H in an anisotropic trap, m = 1, odd in z: a two-sided bound from Temple's inequality, and the terms that raise the lower bound

An electron moves at distance r from a charge 1 fixed at the origin, and at distance ρ from the z axis. A harmonic trap centred on the origin has frequency 0.01 along z and 0.04 across. E is the lowest level with angular momentum 1 about the z axis that is odd in z. In atomic units
  H = −∇²/2 + V, with V = −1/r + ρ²/1250 + z²/20000.
The task is to bound E from both sides, without a basis set. Proved bounds are rounded outwards at each step, starting from unrounded values. The window and the final percentages come from the printed energies, and a number after “at most” is rounded up.

The configurations are 0 ≤ ρ ≤ r, and V = −1/r + r²/20000 + 3ρ²/4000. The lowest state is unique and has no nodes beyond those that its symmetry forces, so it is χ times a function of r and ρ, where χ = (x + iy)z. As ∇²χ = 0, ∇²(χf) = χΔf, where Δf = ∇²f + 2∇χ·∇f/χ. Then
  |∇r|² = 1, |∇ρ|² = 1, ∇r·∇ρ = ρ/r, Δr = 6/r, Δρ = 3/ρ.

Let E₁ be the next level among states of this form, or the start of their continuum if there is none. On these states (H − E)(H − E₁) ≥ 0, as no level lies between. For a trial state with mean ⟨H⟩ < E₁ and variance σ² = ⟨H²⟩ − ⟨H⟩², that gives
  ⟨H⟩ − σ²/(E₁ − ⟨H⟩) ≤ E ≤ ⟨H⟩ (Temple's inequality).
E₁ may be replaced by a proved lower bound that is still above ⟨H⟩, but not by a variational estimate, which is too high. So first bound E₁ from below.

Share the kinetic energy between K = −κ∇²/2 − 1/r and L = −η²∇²/2 + ρ²/1250 + z²/20000, with κ + η² = 1.
Take K first. This is hydrogen-like, with levels −1/(2κn²), and among all states with this symmetry there is one with n = 3 below those with n = 4. So its two lowest levels are at least K₀ = −1/(18κ) and K₁ = −1/(32κ).
Now take L. This is an oscillator with frequencies 0.04η across the axis and 0.01η along it. So its two lowest levels are at least L₀ = 0.095η and L₁ = 0.115η.
By Weyl's inequality, E₁ is at least K₁ + L₀ and at least K₀ + L₁. Scan η from 0 to 0.95 in steps of 0.05. Some of the results, including the best, are:
  η | K₁ + L₀ | K₀ + L₁
  0 | −0.0313 | −0.0556
  0.3 | −0.0059 | −0.0266
  0.6 | 0.0081 | −0.0179
  0.9 | −0.0790 | −0.1889
The best is η = 0.6, which proves E₁ ≥ 0.0081.

Another way is to use 1/r ≤ 1/|z|, and leave out the trap along z. The motions along and across the axis then separate. Along it, an odd state vanishes at z = 0, so it obeys the radial equation of a hydrogen-like s state, whose two lowest levels are −1/2 and −1/8. Across it, there is an oscillator of frequency 0.04, whose two lowest levels with this angular momentum are 0.08 and 0.16. Exciting one or the other gives at least −0.0450 or −0.3400, which proves E₁ ≥ −0.3400.

The better of these is E₁ ≥ 0.0081. Now take ψ = χP exp(−S). For any function g,
  H(χg exp(−S)) = χ(Wg + ∇S·∇g − Δg/2) exp(−S), with W = V + ΔS/2 − |∇S|²/2.
The variance is the mean square of Hψ/ψ − ⟨H⟩, the deviation of the local energy. Each round shows how much of it lies in a few regions, but chooses its term by scanning a fixed list of 18 terms for P and 3 for S, with S limited to three terms in all. A constant in a denominator is tried at two values, and the better is used. Terms are ranked by the lower bound that they give. The best term, one of the next four, the one with the lowest ⟨H⟩ and a few drawn at random are shortlisted and optimized more thoroughly, and the best of them is kept. A large variational calculation, which is no part of the proof, is done first to set the regions and the constants, to measure gains and to judge when to stop.
The tables below are only computed. Those of the shortlists use unrounded values, and leave out near-ties with the best. For each state that is kept, P is optimized again after S is rounded, and ⟨H⟩ and σ² are enclosed by quadrature with rigorous error bounds.

Start with S = 0.46r and P = 1. The local energy is
  W = 0.38/r − 0.1058 + 0.00005r² + 0.00075ρ²,
so its mean and variance follow from those of its terms, which are shown rounded:
  term | mean | covariances with the terms so far
  1/r | 0.15333 | 0.004702
  r² | 66.16 | −2.536, 2658
  ρ² | 37.81 | −1.449, 1519, 1251
Then ⟨H⟩ ≈ −0.01587 and σ² ≤ 5.81×10⁻⁴. Temple's correction is at most 5.81×10⁻⁴/0.0239 ≤ 0.0244, which proves −0.0403 ≤ E ≤ −0.0158.

Round 1. Of four regions, which may overlap, those with the most variance are:
  region | probability | share of σ² | mean deviation there
  r < 4 | 8% | 31% | 0.037
  r > 12 | 8% | 38% | 0.032
  ρ > 8 | 16% | 42% | 0.026
With S = αr, some shortlisted terms for P have these values of ∇S·∇g − Δg/2:
  g = 1/(20 + r): 3/(r(20 + r)²) − α/(20 + r)² − 1/(20 + r)³
  g = r: α − 3/r
  g = ρ²/r: −4/r + 4ρ²/r³ + αρ²/r²
With all the parameters optimized again for each shortlisted term:
  term | its coefficient | ⟨H⟩ | σ² | lower bound
  ρ² in S | 0.0098 | −0.018882 | 5.56×10⁻⁵ | −0.02094
  1/(20 + r) in P | −18 | −0.017219 | 2.65×10⁻⁴ | −0.02769
  r in P | 0.52 | −0.017279 | 2.51×10⁻⁴ | −0.02719
  ρ²/r in P | −0.054 | −0.017800 | 2.96×10⁻⁴ | −0.02922
Keep ρ² in S. Rounded, S = 0.35r + 0.01ρ² and P = 1.
Then ⟨H⟩ ≈ −0.018815 and σ² ≤ 5.76×10⁻⁵. Temple's correction is at most 5.76×10⁻⁵/0.0269 ≤ 0.00215, which proves −0.02097 ≤ E ≤ −0.01881.

Round 2. Of four regions, which may overlap, those with the most variance are:
  region | probability | share of σ² | mean deviation there
  r > 12 | 10% | 47% | 0.014
  ρ < 2.5 | 8% | 8% | 0.0068
  ρ > 8 | 12% | 36% | 0.006
With S = αr + βρ², some shortlisted terms for P have these values of ∇S·∇g − Δg/2:
  g = r: −3/r + α + 2βρ²/r
  g = r³: −12r + 3αr² + 6βrρ²
With all the parameters optimized again for each shortlisted term:
  term | its coefficient | ⟨H⟩ | σ² | lower bound
  ρ²/(r(20 + r)) in P | 0.66 | −0.0191641 | 2.83×10⁻⁵ | −0.020202
  r² − ρ² in S | 0.0051 | −0.0194569 | 6.93×10⁻⁶ | −0.019708
  ρ²/(100 + r²) in P | 0.95 | −0.0193352 | 1.33×10⁻⁵ | −0.019819
  r in P | 0.18 | −0.0193896 | 1.83×10⁻⁵ | −0.020054
  r³ in P | −0.000094 | −0.0193503 | 2.01×10⁻⁵ | −0.020084
Keep r² − ρ² in S. Rounded, S = 0.31r + 0.0125ρ² + 0.0052(r² − ρ²) and P = 1.
Then ⟨H⟩ ≈ −0.0194564 and σ² ≤ 6.97×10⁻⁶. Temple's correction is at most 6.97×10⁻⁶/0.0275 ≤ 2.54×10⁻⁴, which proves −0.019711 ≤ E ≤ −0.019456.

Round 3. Of four regions, which may overlap, those with the most variance are:
  region | probability | share of σ² | mean deviation there
  r > 12 | 6% | 40% | −0.0004
  ρ < 2.5 | 8% | 24% | 0.0020
  ρ > 8 | 11% | 25% | 0.0017
With S = αr + βρ² + γ(r² − ρ²), some shortlisted terms for P have these values of ∇S·∇g − Δg/2:
  g = ρ⁴: −12ρ² + 4αρ⁴/r + 8βρ⁴
  g = ρ²: −4 + 2αρ²/r + 4βρ²
With all the parameters optimized again for each shortlisted term:
  term | its coefficient | ⟨H⟩ | σ² | lower bound
  ρ⁴ in P | −0.0000067 | −0.01947943 | 3.31×10⁻⁶ | −0.019599
  ρ² in P | 0.0062 | −0.01948435 | 2.37×10⁻⁶ | −0.0195704
  ρ²/(100 + r²) in P | 0.54 | −0.01949530 | 6.25×10⁻⁷ | −0.0195180
Keep ρ²/(100 + r²) in P. Rounded, S = 0.331r + 0.0133ρ² + 0.0032(r² − ρ²) and P = 1 + 0.53ρ²/(100 + r²).
Then ⟨H⟩ ≈ −0.01949524 and σ² ≤ 6.31×10⁻⁷. Temple's correction is at most 6.31×10⁻⁷/0.0275 ≤ 2.30×10⁻⁵, which proves −0.0195183 ≤ E ≤ −0.0194952.

Round 4. Of four regions, which may overlap, those with the most variance are:
  region | probability | share of σ² | mean deviation there
  r > 12 | 6% | 52% | 0.0007
  ρ < 2.5 | 8% | 7% | −0.00052
  ρ > 8 | 10% | 64% | −0.0001
With S = αr + βρ² + γ(r² − ρ²), some shortlisted terms for P have these values of ∇S·∇g − Δg/2:
  g = 1/(30 + r²): 7/(30 + r²)² − 2αr/(30 + r²)² − 4βρ²/(30 + r²)² − 4γr²/(30 + r²)² + 4γρ²/(30 + r²)² − 4r²/(30 + r²)³
  g = rρ²: −4r − 5ρ²/r + 3αρ² + 4βrρ² + 2βρ⁴/r + 2γrρ² − 2γρ⁴/r
  g = r³: −12r + 3αr² + 6βrρ² + 6γr³ − 6γrρ²
  g = r²ρ²: −4r² − 11ρ² + 4αrρ² + 4βr²ρ² + 4βρ⁴ + 4γr²ρ² − 4γρ⁴
  g = rρ⁴: −12rρ² − 7ρ⁴/r + 5αρ⁴ + 8βrρ⁴ + 2βρ⁶/r + 2γrρ⁴ − 2γρ⁶/r
With all the parameters optimized again for each shortlisted term:
  term | its coefficient | ⟨H⟩ | σ² | lower bound
  1/(30 + r²) in P | 3.0 | −0.01949624 | 4.87×10⁻⁷ | −0.0195139
  rρ² in P | −0.00011 | −0.01949816 | 9.87×10⁻⁸ | −0.0195017
  r³ in P | −0.000039 | −0.01949534 | 4.92×10⁻⁷ | −0.0195132
  r²ρ² in P | −0.0000041 | −0.01949794 | 1.45×10⁻⁷ | −0.0195032
  rρ⁴ in P | −0.00000018 | −0.01949626 | 4.30×10⁻⁷ | −0.0195118
Keep rρ² in P. Rounded, S = 0.333r + 0.0115ρ² + 0.003(r² − ρ²) and P = 1 + 0.38ρ²/(100 + r²) − 0.000107rρ².
Then ⟨H⟩ ≈ −0.019498153 and σ² ≤ 1.01×10⁻⁷. Temple's correction is at most 1.01×10⁻⁷/0.0275 ≤ 3.68×10⁻⁶, which proves −0.01950184 ≤ E ≤ −0.01949815.

Round 5. Of four regions, which may overlap, those with the most variance are:
  region | probability | share of σ² | mean deviation there
  r > 12 | 6% | 46% | 0.00023
  ρ < 2.5 | 8% | 11% | −0.00021
  ρ > 8 | 10% | 49% | 0.00002
With S = αr + βρ² + γ(r² − ρ²), some shortlisted terms for P have these values of ∇S·∇g − Δg/2:
  g = ρ⁴/r²: −12ρ²/r² + 11ρ⁴/r⁴ + 2αρ⁴/r³ + 8βρ⁴/r² − 4βρ⁶/r⁴ − 4γρ⁴/r² + 4γρ⁶/r⁴
  g = 1/(20 + r): 3/(r(20 + r)²) − α/(20 + r)² − 2βρ²/(r(20 + r)²) − 2γr/(20 + r)² + 2γρ²/(r(20 + r)²) − 1/(20 + r)³
With all the parameters optimized again for each shortlisted term:
  term | its coefficient | ⟨H⟩ | σ² | lower bound
  ρ⁴/r² in P | 0.00026 | −0.019498494 | 3.47×10⁻⁸ | −0.01949975
  ρ⁴/(3 + r)² in P | 0.00053 | −0.019498530 | 2.75×10⁻⁸ | −0.01949953
  rρ⁴ in P | 0.00000017 | −0.019498517 | 2.71×10⁻⁸ | −0.01949950
  1/(20 + r) in P | 1.4 | −0.019498169 | 9.76×10⁻⁸ | −0.01950170
Keep rρ⁴ in P, although ρ⁴/(3 + r)² in P gives a lower ⟨H⟩. Rounded, S = 0.3338r + 0.0108ρ² + 0.0029(r² − ρ²) and P = 1 + 0.334ρ²/(100 + r²) − 0.000164rρ² + 0.000000166rρ⁴.
Then ⟨H⟩ ≈ −0.0194985195 and σ² ≤ 2.72×10⁻⁸. Temple's correction is at most 2.72×10⁻⁸/0.0275 ≤ 9.90×10⁻⁷, which proves −0.019499510 ≤ E ≤ −0.019498519.

Round 6. Of four regions, which may overlap, those with the most variance are:
  region | probability | share of σ² | mean deviation there
  r < 4 | 6% | 14% | −0.00008
  r > 12 | 6% | 42% | 0.00009
  ρ > 8 | 10% | 51% | −0.00004
With S = αr + βρ² + γ(r² − ρ²), some shortlisted terms for P have these values of ∇S·∇g − Δg/2:
  g = r² − ρ²: −3 + 2αr − 2αρ²/r + 4γr² − 4γρ²
  g = r²: −7 + 2αr + 4βρ² + 4γr² − 4γρ²
With all the parameters optimized again for each shortlisted term:
  term | its coefficient | ⟨H⟩ | σ² | lower bound
  r²ρ² in P | 0.0000032 | −0.019498573 | 1.24×10⁻⁸ | −0.01949902
  ρ⁴/r² in P | 0.00012 | −0.019498552 | 1.90×10⁻⁸ | −0.01949924
  r² − ρ² in P | 0.00063 | −0.019498581 | 1.20×10⁻⁸ | −0.01949902
  r² in P | 0.00089 | −0.019498583 | 1.04×10⁻⁸ | −0.01949896
  1/(30 + r²) in P | 0.44 | −0.019498519 | 2.53×10⁻⁸ | −0.01949943
  r³ in P | 0.000011 | −0.019498518 | 2.05×10⁻⁸ | −0.01949926
Keep r² in P. Rounded, S = 0.3343r + 0.0105ρ² + 0.0037(r² − ρ²) and P = 1 + 0.24ρ²/(100 + r²) − 0.00024rρ² + 0.000000256rρ⁴ + 0.00089r².
Then ⟨H⟩ ≈ −0.0194985848 and σ² ≤ 1.05×10⁻⁸. Temple's correction is at most 1.05×10⁻⁸/0.0275 ≤ 3.82×10⁻⁷, which proves −0.019498967 ≤ E ≤ −0.019498584.

Round 7. Of four regions, which may overlap, those with the most variance are:
  region | probability | share of σ² | mean deviation there
  r < 4 | 6% | 35% | −0.00006
  r > 12 | 6% | 30% | within ±0.000005
  ρ < 2.5 | 8% | 26% | −0.00002
With S = αr + βρ² + γ(r² − ρ²), some shortlisted terms for P have these values of ∇S·∇g − Δg/2:
  g = 1/(3 + r): 3/(r(3 + r)²) − α/(3 + r)² − 2βρ²/(r(3 + r)²) − 2γr/(3 + r)² + 2γρ²/(r(3 + r)²) − 1/(3 + r)³
  g = ρ⁴/r³: −12ρ²/r³ + 15ρ⁴/r⁵ + αρ⁴/r⁴ + 8βρ⁴/r³ − 6βρ⁶/r⁵ − 6γρ⁴/r³ + 6γρ⁶/r⁵
With all the parameters optimized again for each shortlisted term:
  term | its coefficient | ⟨H⟩ | σ² | lower bound
  1/(3 + r) in P | −0.043 | −0.0194985877 | 7.60×10⁻⁹ | −0.019498863
  ρ⁴/r³ in P | 0.00034 | −0.0194985914 | 7.22×10⁻⁹ | −0.019498853
  ρ⁴/r² in P | 0.000048 | −0.0194985898 | 8.71×10⁻⁹ | −0.019498905
Keep ρ⁴/r³ in P. Rounded, S = 0.334r + 0.0105ρ² + 0.0037(r² − ρ²) and P = 1 + 0.23ρ²/(100 + r²) − 0.000237rρ² + 0.00000025rρ⁴ + 0.000868r² + 0.0003ρ⁴/r³.
Then ⟨H⟩ ≈ −0.0194985890 and σ² ≤ 7.44×10⁻⁹. Temple's correction is at most 7.44×10⁻⁹/0.0275 ≤ 2.71×10⁻⁷, which proves −0.019498861 ≤ E ≤ −0.019498589.
Only seven rounds were planned, so stop here.

The window is 2.7×10⁻⁷ wide. The large variational calculation gives E ≈ −0.019498611 and E₁ ≤ 0.0381 (computed). So 92% of the window lies below E, and a better bound on E₁ could cut Temple's correction by at most 53%.